Which empty orbitals to use in a restricted T2′ condition

Example 1: difluoroacetylene with its C2–C3–F4 angle at 160°, in 6-31G

Difluoroacetylene (C₂F₂, SMILES FC#CF, with its heavy atoms numbered from the left), with its C2–C3–F4 angle set to 160°. Its nuclei are fixed at these points, in Å:
F1 −0.711 −1.721 0
C2 −0.118 −0.582 0
C3 0.089 0.598 0
F4 0.73 1.711 0
We keep 22 electrons in 32 localized RHF/6-31G orbitals, and freeze 8 core electrons. Filled in Hartree–Fock: 1 = sp(F1), 2 = p(F1), 3 = pz(F1), 4 = σ(F1–C2), 5 = σ(C2–C3), 6 = πz(C2–C3), 7 = π(C2–C3), 8 = σ(C3–F4), 9 = sp(F4), 10 = p(F4), 11 = pz(F4). Empty: 12 = σ*(F1–C2), 13 = σ*(C2–C3), 14 = πz*(C2–C3), 15 = π*(C2–C3), 16 = σ*(C3–F4). Outer (empty, and beyond the valence shells): 17–20 = s, px, py, pz on F1; 21–24 = s, px, py, pz on C2; 25–28 = s, px, py, pz on C3; 29–32 = s, px, py, pz on F4.

H is the Hamiltonian in these orbitals, defined by its integrals rounded to doubles, and E₀ is its lowest singlet energy, in this finite basis and not the continuum. Energies are in millihartree, measured from the Hartree–Fock energy, rounded to −274.35770 hartree. Hartree–Fock means the solution that our iterations reach, which need not be the lowest. Bounds are proved, rounding errors included, and other numbers are only computed. The bounds are rounded outwards, and the windows between them come from the printed numbers. A solve can stop short of its optimum, usually by under 0.1 millihartree, so two solves of the same program can differ slightly.

A lower bound L comes from a semidefinite program that writes H − L as a sum of squares, plus terms that vanish at this electron number and spin. The P, Q and G conditions supply the squares O†O in which O is a sum of terms a_p a_q (P), of terms a†_p a†_q (Q), or of terms a†_p a_q and a constant (G). The T2′ condition supplies (C + u)†(C + u) + (C + v)(C + v)†, whose three-body parts cancel. Here C is a sum of cubic terms a†_p a_q a_r, and u and v are sums of single annihilators. We use the doublet part of T2′, in which C has spin ½ and is a sum of terms E_pq a_r, where E_pq = a†_p↑ a_q↑ + a†_p↓ a_q↓. The dual program minimizes the energy over one- and two-electron density matrices that give the vanishing terms a zero mean and no allowed square a negative one. No real state need have these relaxed density matrices. A square's mean is a quadratic form in its coefficients, so each condition says that this form's matrix has no negative eigenvalue. To write it, we normal-order the terms with respect to Hartree–Fock, and count distinct products of spin-orbital operators as orthonormal.

An upper bound comes from a trial state, for which we try two or more choices of orbitals and starting point, suggested by a rough solve with T2′, and keep the most promising. Apart from the bound, we compute the state's second-order perturbation correction, from a random sample of its terms if there are too many to sum.

A selected-CI trial state of about 500,000 determinants in localized orbitals gives E₀ ≤ −431.5, and second-order perturbation theory would lower its energy by 9.4. P, Q and G give E₀ ≥ −539.8, so the window between the bounds is 108.3 wide.

The whole T2′ matrix has rows for 32³ = 32768 index triples pqr. To keep it small, we allow only the triples with at least two indices among the 11 occupied orbitals and k of the 21 empty ones, with any u and v. Rotating the empty orbitals among themselves changes neither E₀ nor the bound from P, Q and G, but it does change this restricted bound. So we compare several ways to choose and order them. For each we list the first few by their main components, with their Fock energies and their occupations in the trial state, which has 0.332 electrons in all the empty orbitals. Then for each k we give the share of those electrons that the k orbitals hold, from their unrounded occupations, and the lowest and fifth-lowest eigenvalues of the restricted matrix at the relaxed density matrices of P, Q and G. These are in thousandths. A negative eigenvalue is a violation, and any above −0.05 is shown as 0.

Canonical orbitals diagonalize the spin-averaged Fock matrix, lowest first.
number | main components | Fock energy | occupation
1 | 0.85 π*(C2–C3) + 0.33 σ*(C3–F4) | 168 | 0.070
2 | 0.67 σ*(F1–C2) + 0.59 σ*(C3–F4) | 225 | 0.031
3 | 0.96 πz*(C2–C3) | 239 | 0.066
4 | 0.50 σ*(C3–F4) − 0.45 σ*(F1–C2) − 0.45 π*(C2–C3) | 394 | 0.023
5 | 0.61 outer py(C3) + 0.60 outer py(C2) + 0.39 σ*(C2–C3) | 575 | 0.011
6 | 0.71 outer pz(C2) + 0.70 outer pz(C3) | 685 | 0.006
Restricted to the first k of these:
k | triples | share of the electrons | lowest eigenvalue | fifth | E₀ ≥ | gain
2 | 11830 | 30% | −31.3 | −20.8 | −479.7 | 60.1
5 | 16384 | 60% | −34.5 | −27.6 | −465.2 | 74.6
7 | 19440 | 64% | −35.0 | −29.5 | −461.6 | 78.2
9 | 22400 | 70% | −35.3 | −31.1 | −457.4 | 82.4
12 | 26450 | 78% | −35.7 | −32.3 | −453.5 | 86.3

Localized orbitals are those listed above, valence before outer, and then by falling occupation in the trial state.
number | main components | Fock energy | occupation
1 | π*(C2–C3) | 264 | 0.082
2 | πz*(C2–C3) | 287 | 0.073
3 | σ*(F1–C2) | 477 | 0.032
4 | σ*(C3–F4) | 481 | 0.032
5 | σ*(C2–C3) | 1195 | 0.016
6 | outer pz(F4) | 1552 | 0.012
Restricted to the first k of these:
k | triples | share of the electrons | lowest eigenvalue | fifth | E₀ ≥ | gain
2 | 11830 | 47% | −30.6 | −22.1 | −479.0 | 60.8
5 | 16384 | 70% | −34.7 | −28.8 | −462.7 | 77.1
7 | 19440 | 78% | −35.3 | −29.6 | −458.1 | 81.7
9 | 22400 | 84% | −35.6 | −30.2 | −455.2 | 84.6
12 | 26450 | 90% | −36.0 | −30.9 | −452.1 | 87.7

Exchange orbitals diagonalize the exchange operator of the occupied orbitals that aren't frozen, largest first.
number | main components | Fock energy | occupation
1 | 0.65 σ*(C3–F4) + 0.64 σ*(F1–C2) | 628 | 0.039
2 | 0.63 σ*(F1–C2) − 0.61 σ*(C3–F4) − 0.31 π*(C2–C3) | 696 | 0.041
3 | 0.84 πz*(C2–C3) − 0.38 outer pz(F4) + 0.38 outer pz(F1) | 729 | 0.060
4 | 0.78 π*(C2–C3) + 0.30 outer px(F1) − 0.29 outer px(F4) | 790 | 0.055
5 | 0.49 outer s(F1) − 0.47 outer s(F4) − 0.46 σ*(C2–C3) | 1800 | 0.011
6 | 0.65 outer s(F4) + 0.64 outer s(F1) | 1984 | 0.008
Restricted to the first k of these:
k | triples | share of the electrons | lowest eigenvalue | fifth | E₀ ≥ | gain
2 | 11830 | 24% | −30.6 | −20.1 | −478.4 | 61.4
5 | 16384 | 62% | −33.7 | −25.4 | −464.1 | 75.7
7 | 19440 | 68% | −34.3 | −26.4 | −459.5 | 80.3
9 | 22400 | 75% | −35.1 | −27.5 | −455.6 | 84.2
12 | 26450 | 92% | −36.0 | −31.0 | −451.1 | 88.7

Bare-core orbitals diagonalize the one-electron Hamiltonian in the field of just the nuclei and any frozen core, lowest first.
number | main components | Fock energy | occupation
1 | 0.66 σ*(C3–F4) + 0.66 σ*(F1–C2) | 671 | 0.037
2 | 0.67 σ*(F1–C2) − 0.67 σ*(C3–F4) | 732 | 0.031
3 | 0.96 πz*(C2–C3) | 457 | 0.070
4 | 0.95 π*(C2–C3) | 450 | 0.077
5 | 0.98 σ*(C2–C3) | 1214 | 0.016
6 | 0.66 outer px(F4) + 0.48 outer px(F1) − 0.40 outer py(F4) | 1425 | 0.012
Restricted to the first k of these:
k | triples | share of the electrons | lowest eigenvalue | fifth | E₀ ≥ | gain
2 | 11830 | 21% | −30.1 | −19.8 | −479.6 | 60.2
5 | 16384 | 69% | −34.3 | −28.1 | −463.4 | 76.4
7 | 19440 | 77% | −34.9 | −29.0 | −458.3 | 81.5
9 | 22400 | 84% | −35.4 | −29.8 | −454.7 | 85.1
12 | 26450 | 89% | −35.9 | −31.8 | −450.7 | 89.1

Relaxed natural orbitals diagonalize the relaxed density matrix of P, Q and G, most occupied first.
number | main components | Fock energy | occupation
1 | 0.95 π*(C2–C3) | 236 | 0.083
2 | πz*(C2–C3) | 304 | 0.073
3 | 0.67 σ*(F1–C2) + 0.63 σ*(C3–F4) − 0.38 σ*(C2–C3) | 340 | 0.041
4 | 0.66 σ*(C3–F4) − 0.63 σ*(F1–C2) − 0.28 π*(C2–C3) | 588 | 0.029
5 | 0.58 σ*(C2–C3) − 0.48 outer px(F4) − 0.45 outer px(F1) | 1231 | 0.014
6 | 0.65 outer pz(F1) + 0.65 outer pz(F4) + 0.28 outer pz(C2) | 1329 | 0.013
Restricted to the first k of these:
k | triples | share of the electrons | lowest eigenvalue | fifth | E₀ ≥ | gain
2 | 11830 | 47% | −31.0 | −22.2 | −478.9 | 60.9
5 | 16384 | 72% | −34.8 | −29.2 | −462.0 | 77.8
7 | 19440 | 80% | −35.3 | −30.1 | −457.5 | 82.3
9 | 22400 | 86% | −35.9 | −30.8 | −454.1 | 85.7
12 | 26450 | 94% | −36.4 | −32.4 | −450.1 | 89.7

All triples give E₀ ≥ −446.8, a window of 15.3, which is a gain of 93.0. As shares of that gain:
k | share of the triples | best orbitals | worst
2 | 36% | exchange, 66% | canonical, 65%
5 | 50% | relaxed natural, 84% | canonical, 80%
7 | 59% | relaxed natural, 88% | canonical, 84%
9 | 68% | relaxed natural, 92% | canonical, 89%
12 | 81% | relaxed natural, 96% | canonical, 93%

Example 2: the cyanomethyl anion, in 6-31G

The definitions and methods carry over from above, with every symbol now referring to this example.

The cyanomethyl anion (C₂H₂N⁻, SMILES N#C[CH2-], with its heavy atoms numbered from the left). Its nuclei are fixed at these points, in Å:
N −1.35 0.004 0
C2 −0.171 −0.028 0
C3 1.173 0.072 0
H4 1.718 −0.146 −0.919
H5 1.718 −0.146 0.919
We keep 16 electrons in 28 localized RHF/6-31G orbitals, and freeze 6 core electrons. Filled in Hartree–Fock: 1 = sp(N), 2 = σ(N–C2), 3 = πz(N–C2), 4 = π(N–C2), 5 = σ(C2–C3), 6 = π(C2–C3), 7 = σ(C3–H4), 8 = σ(C3–H5). Empty: 9 = πz*(N–C2), 10 = σ*(N–C2), 11 = π*(N–C2–C3), 12 = σ*(C2–C3), 13 = σ*(C3–H4), 14 = σ*(C3–H5). Outer (empty, and beyond the valence shells): 15–18 = s, px, py, pz on N; 19–22 = s, px, py, pz on C2; 23–26 = s, px, py, pz on C3; 27 = s on H4; 28 = s on H5.

Energies are in millihartree, measured from the Hartree–Fock energy, rounded to −131.22705 hartree.

A selected-CI trial state of about 500,000 determinants in localized orbitals gives E₀ ≤ −306.5, and second-order perturbation theory would lower its energy by 5.1. P, Q and G give E₀ ≥ −408.7, so the window between the bounds is 102.2 wide.

The whole T2′ matrix has rows for 28³ = 21952 index triples pqr. To keep it small, we allow only the triples with all three indices among the 8 occupied orbitals and k of the 20 empty ones, with any u and v. Rotating the empty orbitals among themselves changes neither E₀ nor the bound from P, Q and G, but it does change this restricted bound. So we compare several ways to choose and order them. For each we list the first few by their main components, with their Fock energies and their occupations in the trial state, which has 0.303 electrons in all the empty orbitals.

Canonical orbitals diagonalize the spin-averaged Fock matrix, lowest first.
number | main components | Fock energy | occupation
1 | 0.78 πz*(N–C2) − 0.35 σ*(C3–H5) + 0.35 σ*(C3–H4) | 437 | 0.054
2 | 0.54 σ*(C3–H4) + 0.54 σ*(C3–H5) − 0.38 outer s(H5) | 474 | 0.019
3 | 0.89 π*(N–C2–C3) | 516 | 0.059
4 | 0.52 πz*(N–C2) − 0.43 outer s(H5) + 0.43 outer s(H4) | 587 | 0.022
5 | 0.57 outer s(C2) − 0.43 σ*(N–C2) − 0.40 outer px(C2) | 663 | 0.011
6 | 0.67 outer px(C3) + 0.63 σ*(C2–C3) − 0.27 σ*(N–C2) | 707 | 0.015
Restricted to the first k of these:
k | triples | share of the electrons | lowest eigenvalue | fifth | E₀ ≥ | gain
2 | 1000 | 24% | −5.4 | −3.2 | −407.9 | 0.8
6 | 2744 | 60% | −27.9 | −15.7 | −394.1 | 14.6
10 | 5832 | 73% | −33.0 | −19.8 | −380.2 | 28.5
14 | 10648 | 85% | −39.6 | −27.1 | −360.3 | 48.4
16 | 13824 | 91% | −41.6 | −30.5 | −349.5 | 59.2

Exchange orbitals diagonalize the exchange operator of the occupied orbitals that aren't frozen, largest first.
number | main components | Fock energy | occupation
1 | 0.97 π*(N–C2–C3) | 705 | 0.071
2 | 0.95 πz*(N–C2) | 662 | 0.069
3 | 0.86 σ*(N–C2) − 0.44 σ*(C2–C3) | 1158 | 0.026
4 | 0.70 σ*(C2–C3) + 0.41 σ*(N–C2) − 0.36 σ*(C3–H4) | 1333 | 0.018
5 | 0.55 σ*(C3–H5) + 0.55 σ*(C3–H4) + 0.53 σ*(C2–C3) | 1218 | 0.018
6 | 0.67 σ*(C3–H5) − 0.67 σ*(C3–H4) + 0.26 πz*(N–C2) | 1172 | 0.019
Restricted to the first k of these:
k | triples | share of the electrons | lowest eigenvalue | fifth | E₀ ≥ | gain
2 | 1000 | 46% | −17.7 | −9.0 | −404.9 | 3.8
6 | 2744 | 73% | −30.5 | −18.9 | −384.2 | 24.5
10 | 5832 | 86% | −35.8 | −24.1 | −364.5 | 44.2
14 | 10648 | 95% | −38.7 | −29.0 | −338.2 | 70.5
16 | 13824 | 97% | −41.0 | −30.6 | −329.9 | 78.8

Bare-core orbitals diagonalize the one-electron Hamiltonian in the field of just the nuclei and any frozen core, lowest first.
number | main components | Fock energy | occupation
1 | 0.96 πz*(N–C2) | 751 | 0.065
2 | 0.95 π*(N–C2–C3) + 0.26 outer py(C2) | 774 | 0.065
3 | 0.88 σ*(N–C2) − 0.44 σ*(C2–C3) | 1149 | 0.026
4 | 0.88 σ*(C2–C3) + 0.43 σ*(N–C2) | 1462 | 0.015
5 | 0.65 σ*(C3–H5) − 0.65 σ*(C3–H4) − 0.35 outer pz(C3) | 1075 | 0.020
6 | 0.79 outer pz(C2) + 0.58 outer pz(N) | 1043 | 0.008
Restricted to the first k of these:
k | triples | share of the electrons | lowest eigenvalue | fifth | E₀ ≥ | gain
2 | 1000 | 43% | −14.2 | −6.4 | −405.6 | 3.1
6 | 2744 | 66% | −25.0 | −17.1 | −387.5 | 21.2
10 | 5832 | 83% | −32.5 | −22.9 | −363.8 | 44.9
14 | 10648 | 95% | −41.1 | −31.9 | −336.0 | 72.7
16 | 13824 | 97% | −42.8 | −34.1 | −327.4 | 81.3

The trial state's natural orbitals diagonalize its density matrix, most occupied first.
number | main components | Fock energy | occupation
1 | 0.99 π*(N–C2–C3) | 613 | 0.073
2 | 0.98 πz*(N–C2) | 561 | 0.071
3 | 0.70 σ*(C2–C3) − 0.64 σ*(N–C2) | 918 | 0.029
4 | 0.66 σ*(C3–H4) + 0.66 σ*(C3–H5) − 0.29 σ*(N–C2) | 893 | 0.022
5 | 0.68 σ*(C3–H5) − 0.68 σ*(C3–H4) | 906 | 0.021
6 | 0.64 σ*(N–C2) + 0.53 σ*(C2–C3) + 0.34 outer px(N) | 1244 | 0.015
Restricted to the first k of these:
k | triples | share of the electrons | lowest eigenvalue | fifth | E₀ ≥ | gain
2 | 1000 | 48% | −20.1 | −11.8 | −404.1 | 4.6
6 | 2744 | 76% | −34.5 | −22.7 | −383.8 | 24.9
10 | 5832 | 91% | −39.8 | −28.6 | −360.0 | 48.7
14 | 10648 | 97% | −43.1 | −33.7 | −336.1 | 72.6
16 | 13824 | 99% | −44.1 | −34.9 | −327.2 | 81.5

Excess orbitals diagonalize the relaxed density matrix of P, Q and G minus the trial state's, largest first.
number | main components | Fock energy | occupation
1 | 0.89 πz*(N–C2) − 0.31 σ*(C3–H5) + 0.31 σ*(C3–H4) | 481 | 0.066
2 | 0.96 π*(N–C2–C3) | 555 | 0.070
3 | 0.60 σ*(C2–C3) − 0.44 σ*(C3–H4) − 0.44 σ*(C3–H5) | 670 | 0.025
4 | 0.49 σ*(C3–H5) + 0.49 σ*(C3–H4) − 0.41 σ*(N–C2) | 764 | 0.021
5 | 0.54 σ*(C2–C3) + 0.47 outer px(C3) − 0.34 outer s(C2) | 822 | 0.013
6 | 0.58 σ*(C3–H4) − 0.58 σ*(C3–H5) − 0.42 πz*(N–C2) | 710 | 0.023
Restricted to the first k of these:
k | triples | share of the electrons | lowest eigenvalue | fifth | E₀ ≥ | gain
2 | 1000 | 45% | −19.9 | −12.0 | −404.5 | 4.2
6 | 2744 | 72% | −34.9 | −22.2 | −385.4 | 23.3
10 | 5832 | 85% | −40.2 | −28.7 | −365.9 | 42.8
14 | 10648 | 96% | −44.0 | −34.3 | −340.9 | 67.8
16 | 13824 | 97% | −44.6 | −35.1 | −331.3 | 77.4

All triples give E₀ ≥ −315.2, a window of 8.7, which is a gain of 93.5. As shares of that gain:
k | share of the triples | best orbitals | worst
2 | 4.6% | the trial state's natural, 4.9% | canonical, 0.9%
6 | 12% | the trial state's natural, 27% | canonical, 16%
10 | 27% | the trial state's natural, 52% | canonical, 30%
14 | 49% | bare-core, 78% | canonical, 52%
16 | 63% | the trial state's natural, 87% | canonical, 63%

Example 3: carbodiimide, in 6-31G

The definitions and methods carry over from above, with every symbol now referring to this example.

Carbodiimide (CH₂N₂, SMILES N=C=N, with its heavy atoms numbered from the left). Its nuclei are fixed at these points, in Å:
N1 −0.095 1.189 0.084
C 0 0 −0.074
N3 0.095 −1.189 0.084
H4 0.412 1.923 −0.366
H5 −0.412 −1.923 −0.366
We keep 16 electrons in 28 localized RHF/6-31G orbitals, and freeze 6 core electrons. Filled in Hartree–Fock: 1 = sp(N1), 2 = σ(N1–C), 3 = π(N1–C), 4 = σ(N1–H4), 5 = σ(C–N3), 6 = π(C–N3), 7 = sp(N3), 8 = σ(N3–H5). Empty: 9 = σ*(N1–C), 10 = π*(N1–C–N3), 11 = π*′(N1–C–N3), 12 = σ*(N1–H4), 13 = σ*(C–N3), 14 = σ*(N3–H5). Outer (empty, and beyond the valence shells): 15–18 = s, px, py, pz on N1; 19–22 = s, px, py, pz on C; 23–26 = s, px, py, pz on N3; 27 = s on H4; 28 = s on H5.

Energies are in millihartree, measured from the Hartree–Fock energy, rounded to −147.81299 hartree.

A selected-CI trial state of about 1.7 million determinants in localized orbitals gives E₀ ≤ −325.9, and second-order perturbation theory would lower its energy by 5.7. P, Q and G give E₀ ≥ −429.3, so the window between the bounds is 103.4 wide.

The whole T2′ matrix has rows for 28³ = 21952 index triples pqr. To keep it small, we allow only the triples with all three indices among the 8 occupied orbitals and k of the 20 empty ones, with any u and v. Rotating the empty orbitals among themselves changes neither E₀ nor the bound from P, Q and G, but it does change this restricted bound. So we compare several ways to choose and order them. For each we list the first few by their main components, with their Fock energies and their occupations in the trial state, which has 0.303 electrons in all the empty orbitals.

Canonical orbitals diagonalize the spin-averaged Fock matrix, lowest first.
number | main components | Fock energy | occupation
1 | 0.78 π*(N1–C–N3) + 0.38 σ*(N3–H5) − 0.38 σ*(N1–H4) | 189 | 0.058
2 | 0.82 π*′(N1–C–N3) + 0.29 σ*(N1–H4) + 0.29 σ*(N3–H5) | 190 | 0.065
3 | 0.47 σ*(N3–H5) + 0.47 σ*(N1–H4) − 0.35 outer s(H5) | 227 | 0.018
4 | 0.53 π*(N1–C–N3) + 0.41 σ*(N1–H4) − 0.41 σ*(N3–H5) | 279 | 0.023
5 | 0.55 outer s(C) + 0.43 σ*(C–N3) − 0.43 σ*(N1–C) | 481 | 0.018
6 | 0.85 outer py(C) − 0.25 outer px(C) | 616 | 0.006
7 | 0.83 outer pz(C) − 0.35 outer s(C) | 738 | 0.007
Restricted to the first k of these:
k | triples | share of the electrons | lowest eigenvalue | fifth | E₀ ≥ | gain
3 | 1331 | 46% | −15.0 | −10.0 | −424.3 | 5.0
7 | 3375 | 64% | −24.8 | −17.7 | −412.9 | 16.4
10 | 5832 | 71% | −28.7 | −20.8 | −400.1 | 29.2
13 | 9261 | 84% | −33.6 | −27.1 | −386.3 | 43.0
17 | 15625 | 95% | −38.2 | −32.5 | −362.3 | 67.0

Localized orbitals are those listed above, valence before outer, and then by falling occupation in the trial state.
number | main components | Fock energy | occupation
1 | π*(N1–C–N3) | 305 | 0.075
2 | π*′(N1–C–N3) | 336 | 0.074
3 | σ*(C–N3) | 982 | 0.022
4 | σ*(N1–C) | 982 | 0.022
5 | σ*(N1–H4) | 585 | 0.022
6 | σ*(N3–H5) | 585 | 0.022
7 | outer pz(N1) | 1042 | 0.008
Restricted to the first k of these:
k | triples | share of the electrons | lowest eigenvalue | fifth | E₀ ≥ | gain
3 | 1331 | 57% | −20.9 | −14.6 | −419.1 | 10.2
7 | 3375 | 81% | −32.5 | −25.4 | −396.3 | 33.0
10 | 5832 | 90% | −34.7 | −29.0 | −384.2 | 45.1
13 | 9261 | 93% | −36.7 | −31.0 | −370.3 | 59.0
17 | 15625 | 98% | −39.1 | −33.9 | −347.3 | 82.0

The trial state's natural orbitals diagonalize its density matrix, most occupied first.
number | main components | Fock energy | occupation
1 | 0.95 π*′(N1–C–N3) | 295 | 0.080
2 | 0.98 π*(N1–C–N3) | 300 | 0.078
3 | 0.66 σ*(N1–C) − 0.66 σ*(C–N3) | 648 | 0.027
4 | 0.68 σ*(N1–H4) − 0.68 σ*(N3–H5) | 704 | 0.022
5 | 0.66 σ*(N3–H5) + 0.66 σ*(N1–H4) | 760 | 0.021
6 | 0.68 σ*(N1–C) + 0.68 σ*(C–N3) | 1309 | 0.014
7 | 0.60 outer px(N1) − 0.60 outer px(N3) − 0.27 outer s(N1) | 1010 | 0.012
Restricted to the first k of these:
k | triples | share of the electrons | lowest eigenvalue | fifth | E₀ ≥ | gain
3 | 1331 | 61% | −24.0 | −19.0 | −417.4 | 11.9
7 | 3375 | 84% | −32.4 | −25.4 | −395.9 | 33.4
10 | 5832 | 93% | −35.9 | −30.6 | −377.3 | 52.0
13 | 9261 | 97% | −38.6 | −33.2 | −357.6 | 71.7
17 | 15625 | 99% | −40.1 | −34.9 | −341.3 | 88.0

Excess orbitals diagonalize the relaxed density matrix of P, Q and G minus the trial state's, largest first.
number | main components | Fock energy | occupation
1 | 0.89 π*′(N1–C–N3) − 0.26 σ*(N1–C) + 0.26 σ*(C–N3) | 237 | 0.077
2 | 0.92 π*(N1–C–N3) − 0.28 σ*(N1–H4) + 0.28 σ*(N3–H5) | 242 | 0.074
3 | 0.53 σ*(N1–C) − 0.53 σ*(C–N3) + 0.43 σ*(N3–H5) | 439 | 0.025
4 | 0.63 σ*(N3–H5) − 0.63 σ*(N1–H4) − 0.39 π*(N1–C–N3) | 505 | 0.023
5 | 0.53 σ*(N1–H4) + 0.53 σ*(N3–H5) − 0.39 π*′(N1–C–N3) | 651 | 0.022
6 | 0.44 outer px(C) + 0.38 σ*(C–N3) + 0.38 σ*(N1–C) | 833 | 0.011
7 | 0.74 outer s(C) + 0.32 outer s(N3) + 0.32 outer s(N1) | 845 | 0.007
Restricted to the first k of these:
k | triples | share of the electrons | lowest eigenvalue | fifth | E₀ ≥ | gain
3 | 1331 | 58% | −22.5 | −16.2 | −419.0 | 10.3
7 | 3375 | 79% | −32.0 | −24.6 | −400.6 | 28.7
10 | 5832 | 87% | −35.6 | −28.6 | −384.3 | 45.0
13 | 9261 | 95% | −39.0 | −33.2 | −364.6 | 64.7
17 | 15625 | 99% | −40.3 | −35.0 | −346.1 | 83.2

All triples give E₀ ≥ −335.2, a window of 9.3, which is a gain of 94.1. As shares of that gain:
k | share of the triples | best orbitals | worst
3 | 6.1% | the trial state's natural, 13% | canonical, 5.3%
7 | 15% | the trial state's natural, 35% | canonical, 17%
10 | 27% | the trial state's natural, 55% | canonical, 31%
13 | 42% | the trial state's natural, 76% | canonical, 46%
17 | 71% | the trial state's natural, 94% | canonical, 71%

Example 4: dihydroxycarbene with its C–O3–H5 angle at 145°, in 6-31G

The definitions and methods carry over from above, with every symbol now referring to this example.

Dihydroxycarbene (CH₂O₂, SMILES O[C]O, with its heavy atoms numbered from the left), with its C–O3–H5 angle set to 145°. Its nuclei are fixed at these points, in Å:
O1 −0.523 −0.995 0
C −0.503 0.293 0
O3 0.651 0.867 0
H4 0.357 −1.454 0
H5 1.632 0.719 0
We keep 18 electrons in 28 localized RHF/6-31G orbitals, and freeze 6 core electrons. Filled in Hartree–Fock: 1 = sp(O1), 2 = pz(O1), 3 = σ(O1–C), 4 = σ(O1–H4), 5 = sp(C), 6 = σ(C–O3), 7 = sp(O3), 8 = pz(O3), 9 = σ(O3–H5). Empty: 10 = σ*(O1–C), 11 = σ*(O1–H4), 12 = pz(C), 13 = σ*(C–O3), 14 = σ*(O3–H5). Outer (empty, and beyond the valence shells): 15–18 = s, px, py, pz on O1; 19–22 = s, px, py, pz on C; 23–26 = s, px, py, pz on O3; 27 = s on H4; 28 = s on H5.

Energies are in millihartree, measured from the Hartree–Fock energy, rounded to −188.56424 hartree.

A selected-CI trial state of about 1 million determinants in localized orbitals gives E₀ ≤ −337.6, and second-order perturbation theory would lower its energy by 4.7. P, Q and G give E₀ ≥ −440.7, so the window between the bounds is 103.1 wide.

The whole T2′ matrix has rows for 28³ = 21952 index triples pqr. To keep it small, we allow only the triples with at least two indices among the 9 occupied orbitals and k of the 19 empty ones, with any u and v. Rotating the empty orbitals among themselves changes neither E₀ nor the bound from P, Q and G, but it does change this restricted bound. So we compare several ways to choose and order them. For each we list the first few by their main components, with their Fock energies and their occupations in the trial state, which has 0.278 electrons in all the empty orbitals.

Canonical orbitals diagonalize the spin-averaged Fock matrix, lowest first.
number | main components | Fock energy | occupation
1 | 0.74 σ*(O3–H5) − 0.43 outer s(H5) + 0.37 σ*(O1–H4) | 173 | 0.025
2 | 0.97 pz(C) | 181 | 0.068
3 | 0.75 σ*(O1–H4) − 0.42 outer s(H4) − 0.37 σ*(O3–H5) | 195 | 0.020
4 | 0.55 σ*(C–O3) − 0.53 σ*(O1–C) + 0.42 outer s(C) | 470 | 0.017
5 | 0.56 outer py(C) + 0.52 σ*(O1–C) + 0.44 σ*(C–O3) | 515 | 0.015
6 | 0.55 outer px(C) + 0.46 outer s(H5) − 0.41 σ*(C–O3) | 749 | 0.011
Restricted to the first k of these:
k | triples | share of the electrons | lowest eigenvalue | fifth | E₀ ≥ | gain
2 | 7502 | 33% | −32.4 | −20.9 | −380.5 | 60.2
4 | 9802 | 47% | −34.3 | −23.6 | −370.6 | 70.1
7 | 13312 | 58% | −35.2 | −26.6 | −361.5 | 79.2
8 | 14450 | 62% | −35.3 | −26.9 | −359.3 | 81.4
11 | 17600 | 76% | −37.9 | −28.2 | −353.0 | 87.7

Localized orbitals are those listed above, valence before outer, and then by falling occupation in the trial state.
number | main components | Fock energy | occupation
1 | pz(C) | 218 | 0.072
2 | σ*(O1–H4) | 473 | 0.032
3 | σ*(O3–H5) | 482 | 0.030
4 | σ*(O1–C) | 683 | 0.029
5 | σ*(C–O3) | 698 | 0.028
6 | outer py(O3) | 1210 | 0.013
Restricted to the first k of these:
k | triples | share of the electrons | lowest eigenvalue | fifth | E₀ ≥ | gain
2 | 7502 | 37% | −32.5 | −22.2 | −379.0 | 61.7
4 | 9802 | 59% | −34.7 | −25.0 | −366.7 | 74.0
7 | 13312 | 78% | −35.9 | −28.3 | −356.9 | 83.8
8 | 14450 | 82% | −36.1 | −28.8 | −354.9 | 85.8
11 | 17600 | 90% | −37.4 | −30.0 | −350.6 | 90.1

Exchange orbitals diagonalize the exchange operator of the occupied orbitals that aren't frozen, largest first.
number | main components | Fock energy | occupation
1 | 0.75 σ*(O1–C) − 0.58 σ*(C–O3) | 795 | 0.032
2 | 0.88 pz(C) + 0.34 outer pz(O1) + 0.34 outer pz(O3) | 526 | 0.066
3 | 0.63 σ*(C–O3) + 0.52 σ*(O1–C) − 0.40 σ*(O1–H4) | 866 | 0.029
4 | 0.73 σ*(O1–H4) + 0.42 σ*(C–O3) + 0.29 σ*(O3–H5) | 816 | 0.030
5 | 0.82 σ*(O3–H5) − 0.39 σ*(O1–H4) | 894 | 0.025
6 | 0.78 outer py(O3) + 0.53 outer s(O3) | 1310 | 0.013
Restricted to the first k of these:
k | triples | share of the electrons | lowest eigenvalue | fifth | E₀ ≥ | gain
2 | 7502 | 35% | −30.8 | −21.1 | −379.2 | 61.5
4 | 9802 | 57% | −33.2 | −24.8 | −366.3 | 74.4
7 | 13312 | 75% | −35.5 | −27.1 | −357.1 | 83.6
8 | 14450 | 80% | −35.8 | −28.5 | −355.1 | 85.6
11 | 17600 | 89% | −36.5 | −30.1 | −350.6 | 90.1

MP2 natural orbitals diagonalize the density matrix of MP2's double excitations, most occupied first.
number | main components | Fock energy | occupation
1 | 0.93 pz(C) + 0.27 outer pz(O1) + 0.26 outer pz(O3) | 402 | 0.070
2 | 0.59 σ*(O1–C) − 0.48 σ*(C–O3) + 0.35 σ*(O1–H4) | 716 | 0.036
3 | 0.68 σ*(O1–H4) − 0.49 σ*(O1–C) + 0.46 σ*(O3–H5) | 654 | 0.033
4 | 0.78 σ*(C–O3) + 0.51 σ*(O1–C) + 0.29 σ*(O3–H5) | 854 | 0.025
5 | 0.72 σ*(O3–H5) − 0.54 σ*(O1–H4) | 612 | 0.028
6 | 0.72 outer pz(O3) − 0.69 outer pz(O1) | 1178 | 0.014
Restricted to the first k of these:
k | triples | share of the electrons | lowest eigenvalue | fifth | E₀ ≥ | gain
2 | 7502 | 38% | −31.4 | −21.3 | −379.2 | 61.5
4 | 9802 | 59% | −33.5 | −25.0 | −367.1 | 73.6
7 | 13312 | 79% | −36.0 | −28.3 | −356.6 | 84.1
8 | 14450 | 84% | −36.3 | −28.7 | −354.3 | 86.4
11 | 17600 | 94% | −38.1 | −30.4 | −349.5 | 91.2

The trial state's natural orbitals diagonalize its density matrix, most occupied first.
number | main components | Fock energy | occupation
1 | 0.99 pz(C) | 262 | 0.073
2 | 0.62 σ*(O1–H4) + 0.55 σ*(O3–H5) − 0.35 σ*(C–O3) | 503 | 0.040
3 | 0.75 σ*(O1–C) − 0.45 σ*(O1–H4) − 0.38 σ*(C–O3) | 728 | 0.031
4 | 0.53 σ*(C–O3) + 0.51 σ*(O1–H4) − 0.50 σ*(O3–H5) | 512 | 0.029
5 | 0.64 σ*(C–O3) + 0.57 σ*(O3–H5) + 0.32 σ*(O1–C) | 862 | 0.024
6 | 0.83 outer py(O3) + 0.33 outer py(C) + 0.28 outer s(O3) | 1115 | 0.014
Restricted to the first k of these:
k | triples | share of the electrons | lowest eigenvalue | fifth | E₀ ≥ | gain
2 | 7502 | 41% | −32.7 | −22.5 | −379.0 | 61.7
4 | 9802 | 62% | −34.6 | −25.4 | −365.3 | 75.4
7 | 13312 | 81% | −36.0 | −28.4 | −356.0 | 84.7
8 | 14450 | 86% | −36.4 | −28.8 | −353.8 | 86.9
11 | 17600 | 95% | −38.2 | −30.4 | −349.4 | 91.3

All triples give E₀ ≥ −346.4, a window of 8.8, which is a gain of 94.3. As shares of that gain:
k | share of the triples | best orbitals | worst
2 | 34% | localized and the trial state's natural, 65% | canonical, 64%
4 | 45% | the trial state's natural, 80% | canonical, 74%
7 | 61% | the trial state's natural, 90% | canonical, 84%
8 | 66% | the trial state's natural, 92% | canonical, 86%
11 | 80% | the trial state's natural, 97% | canonical, 93%